Choosing moments to bound the energy of a seven-site cluster with 11 bonds in the Hubbard model

The seven sites have one orbital each, and the 11 bonds are 1–2–3–4–5–6, 1–4, 1–5, 2–4, 2–5, 3–5 and 5–7. The Hamiltonian is H = −t Σ hᵢⱼ + U Σ nᵢ↑nᵢ↓, where hᵢⱼ = Σσ (c†ᵢσ cⱼσ + h.c.) hops along a bond. Here t = −1 and U = 2, so energies are in units of |t|.

E₀ is the lowest energy of this finite lattice model with four electrons. Which of eight families of constraints raise a lower bound on it most cheaply?

Bounds are rounded outwards (lower ones down, upper ones up). Unless stated otherwise, gaps and percentages come from the printed numbers.

The one-electron levels are −2, −1.489, −1, 0 (twice), 0.711 and 3.778, so four free electrons close a shell below a gap of 0.489, at a total of −6.98. With the interaction, the best determinant found, which breaks spin symmetry with |n↑ − n↓| up to 0.60, gives E₀ ≤ −5.78176, and a Lanczos vector of spin 0 over 441 determinants gives E₀ ≤ −6.00342. Their difference, 0.22166, serves as the correlation energy.

A ground state makes the matrix ⟨A†B⟩ positive semidefinite for A, B in any list of operators, and has ⟨A†(Σnᵢ − 4)⟩ = 0, so the least ⟨H⟩ under these conditions is a lower bound. The first list has 1, cᵢσ, nᵢ, nᵢ↑nᵢ↓, cᵢ↑cᵢ↓, the spins Sᵢ and their adjoints. Averaging over spin rotations and the eight permutations of the sites that preserve H leaves 68 unknown moments, and the bound is −6.93612. No state has the optimal moments found. They make site 5 empty, single and double with probabilities p₀ = 0.000, p₁ = 1.000 and p₂ = 0.000, for which Cauchy–Schwarz limits √(⟨h₁₅⟩² + ⟨h₂₅⟩² + ⟨h₃₅⟩² + ⟨h₄₅⟩² + ⟨h₅₆⟩² + ⟨h₅₇⟩²) to √(8p₁)(√p₀ + √p₂) = 0.00, yet they have √(0.487² + 0.471² + 0.487² + 0.471² + 1.241² + 1.241²) = 2.00.

At site 1 the equations of motion are
  [c₁↑, H] = c₂↑ + c₄↑ + c₅↑ + 2n₁↓c₁↑,
  [n₁↓c₁↑, H] = 2n₁↓c₁↑ + (n₁↓c₂↑ − S⁻₁c₂↓ + c†₂↓c₁↑c₁↓) + (n₁↓c₄↑ − S⁻₁c₄↓ + c†₄↓c₁↑c₁↓) + (n₁↓c₅↑ − S⁻₁c₅↓ + c†₅↓c₁↑c₁↓).
They suggest some of these eight candidates, each taken together with adjoints, spin-rotated images and i ↔ j:
- Hubbard operators: nᵢ↓cᵢ↑ on the 7 sites
- bond hops: c†ᵢσ cⱼσ′ on the 11 bonds
- spin-dressed electrons: Sᶻᵢcⱼ↑ + S⁻ᵢcⱼ↓ on the 11 bonds
- charge-dressed electrons: nᵢcⱼ↑ on the 11 bonds
- spin-3/2 operators: S⁺ᵢcⱼ↓ on the 11 bonds
- spin-dressed Hubbard operators: Sᶻᵢ(nⱼ↓ − ½)cⱼ↑ + S⁻ᵢ(nⱼ↑ − ½)cⱼ↓ on the 11 bonds
- distant spin dressings: Sᶻᵢcₖ↑ + S⁻ᵢcₖ↓ on the 10 pairs i, k two bonds apart
- four-site density matrices: ρ ⪰ 0 on the 21 connected sets of four

Each round tries every candidate left. The table gives the share of the remaining gap that it closes, and in brackets the moments that it adds. Of those that close at least 2% and a third of the round's largest share, the best per added moment is kept. A row ends when its family is kept, and too large means over 3500 moments. We stop after six rounds. Figures for sets whose bounds aren't printed use unrounded values.

candidate | round 1 | round 2 | round 3 | round 4 | round 5 | round 6
Hubbard operators | 78% (24)
bond hops | 87% (94) | 58% (85) | 27% (59) | 34% (59)
spin-dressed electrons | 0% (98) | 83% (101)
charge-dressed electrons | 42% (92) | 70% (95) | 59% (120) | 58% (120) | 56% (101)
spin-3/2 operators | 0% (91) | 0% (81) | 34% (9)
spin-dressed Hubbard operators | 0% (112) | 54% (101) | 59% (123) | 44% (123) | 38% (123) | 30% (173)
distant spin dressings | 0% (69) | 33% (72) | 50% (118) | 40% (109) | 40% (98) | 50% (126)
four-site density matrices | too large | too large | too large | too large | too large | too large

round | added | moments | largest block | seconds for the kept set | E₀ ≥ | gap/correlation energy
1 | Hubbard operators | 92 | 8 | 0.05 | −6.21114 | 94%
2 | spin-dressed electrons | 193 | 17 | 0.1 | −6.03822 | 16%
3 | spin-3/2 operators | 202 | 17 | 0.1 | −6.02631 | 10%
4 | bond hops | 261 | 17 | 0.2 | −6.01857 | 6.8%
5 | charge-dressed electrons | 362 | 25 | 0.3 | −6.01003 | 3.0%
6 | distant spin dressings | 488 | 31 | 0.5 | −6.00671 | 1.5%

The spin-dressed electrons work together with the Hubbard operators: they raise the bound by under 0.001 in round 1, but by 0.17292 in round 2. Once the Hubbard operators are in, the gain from bond hops falls from 0.811 to 0.120. Leaving one family out of the final set multiplies its gap by 9.9 (Hubbard operators), 6.0 (spin-dressed electrons), 1.15 (spin-3/2 operators), 1.10 (bond hops), 2.8 (charge-dressed electrons) and 2.0 (distant spin dressings).

Here are some uncertified moments of the optima found, beside the symmetry-averaged trial state's. Spin correlations are left out where the energy needn't fix them yet.

moment | round 1 | round 2 | round 6 | trial state
⟨n₁⟩ | 0.551 | 0.595 | 0.609 | 0.609
⟨n₂⟩ | 0.691 | 0.542 | 0.519 | 0.517
⟨n₅⟩ | 0.842 | 0.938 | 0.949 | 0.951
⟨n₆⟩ | 0.337 | 0.394 | 0.397 | 0.398
⟨n₁↑n₁↓⟩ | 0.013 | 0.039 | 0.048 | 0.048
⟨n₂↑n₂↓⟩ | 0.008 | 0.005 | 0.005 | 0.005
⟨n₅↑n₅↓⟩ | 0.075 | 0.176 | 0.187 | 0.189
⟨n₆↑n₆↓⟩ | 0.005 | 0.014 | 0.017 | 0.017
⟨h₁₂⟩ | −0.694 | −0.744 | −0.776 | −0.778
⟨h₁₅⟩ | −0.489 | −0.511 | −0.506 | −0.504
⟨h₂₄⟩ | 0.030 | 0.546 | 0.668 | 0.678
⟨h₂₅⟩ | −0.316 | −0.408 | −0.414 | −0.416
⟨h₅₆⟩ | −1.056 | −1.177 | −1.190 | −1.194
⟨S₁·S₂⟩ | – | −0.068 | −0.067 | −0.067
⟨S₁·S₅⟩ | – | −0.035 | −0.030 | −0.029
⟨S₂·S₄⟩ | – | −0.198 | −0.203 | −0.203
⟨S₂·S₅⟩ | – | −0.020 | −0.018 | −0.018

The mean occupations per one-electron orbital, each rounded on its own, are:

level | round 1 | round 2 | round 6 | trial state
−2.000 | 1.755 | 1.921 | 1.938 | 1.940
−1.489 | 1.545 | 1.721 | 1.780 | 1.785
−1.000 | 0.676 | 0.269 | 0.185 | 0.178
0.000 | 0.003 | 0.027 | 0.030 | 0.030
0.711 | 0.015 | 0.027 | 0.028 | 0.028
3.778 | 0.003 | 0.009 | 0.009 | 0.009

With the multipliers checked in interval arithmetic, the families kept give −6.00671 ≤ E₀ ≤ −6.00342. For other values of U, here is the bracket with the first list and Hubbard operators, and the share of it that one more family closes. Families that would need 1800 moments or more in the original model are left out.

U | −8 | −2 | 1 | 4 | 8 | 16
E₀ ≤ | −18.407 | −8.921 | −6.399 | −5.516 | −5.132 | −4.877
E₀ ≥ | −18.989 | −9.163 | −6.455 | −6.133 | −6.098 | −6.075
bond hops | 38% | 40% | 53% | 54% | 52% | 50%
spin-dressed electrons | 28% | 42% | 85% | 74% | 71% | 70%
charge-dressed electrons | 81% | 67% | 76% | 52% | 50% | 50%
spin-3/2 operators | 0% | 0% | 0% | 0% | 0% | 0%
spin-dressed Hubbard operators | 16% | 23% | 45% | 53% | 56% | 61%
distant spin dressings | 1% | 6% | 38% | 24% | 20% | 18%